Three proposed lower bounds for Ti¹⁵⁺

In atomic units and in the continuum, seven electrons around a fixed charge 22 have H = Σ (pᵢ²/2 − 22/rᵢ) + Σ 1/rᵢⱼ, with 21 pairs. E is the lowest energy.
Test these claims.
(a) The shells hold 2, 5. Each electron is screened by those in lower shells and by half of the others in its own, so E ≥ −2·21.5²/2 − 5·18²/8.
(b) Two electrons in the bare 1s orbital repel by at least 352/35, from ⟨r₁₂⟩ = 35/352. Adding that to the bare shells, E ≥ −242·(2 + 5/4) + 352/35.
(c) The shells hold 2, 5. Drop the repulsion within each shell, and let the lower shells screen the nucleus: E ≥ −2·22²/2 − 5·20²/8.

Final and intermediate bounds are rounded outwards (lower ones down, upper ones up) unless marked otherwise. Gaps come from the printed bounds.

1. A trial state. For this bound, take the filling 1s² 2p⁵, which needn't be the atom's own. Average over determinants and drop exchange. By Newton's theorem each pair repels by at most ⟨1/r⟩ of its later member, so each subshell sees a point charge Z* and can be hydrogenic. Within a nodeless one there is a further factor 1 − C(4n, 2n)/16ⁿ, at most 5/8 for 1s and 0.73 for 2p.
1s²: Z* = 22 − 5/16 = 21.6875, energy −2·21.6875²/2 ≤ −470.3
2p⁵: Z* = 22 − 2 − 2·0.73 = 18.54, energy −5·18.54²/8 ≤ −214.8
The sum gives E ≤ −685.1.

2. A bound that holds. Without repulsion the levels −242/n² fill as 2, 5, so E ≥ −242·(2 + 5/4) = −786.5.

3. The claims.
(a) comes to −664.8 (rounded down), and is false: the trial state lies at least 20.3 below it. Newton's theorem makes that the most screening, not the least, so the number is an upper bound.
(b) comes to −776.5 (rounded down), and is sound. Bazley's projection gives Σ 1/rᵢⱼ ≥ (352/35)n↑n↓ for the 1s occupations, and avoiding it by a move to n = 2 costs 363/2.
(c) comes to −734, which the bounds here don't decide. The argument fails. A point charge at the nucleus can repel more than the electron that it stands for: 1/r₁₂ ≥ 1/r₂ fails whenever electron 1 is on the far side.

Result: −776.5 ≤ E ≤ −685.1. Relative to the trial state's total binding, 685.1, the gaps are 14.8% (no repulsion) and 13.3% (claim (b)).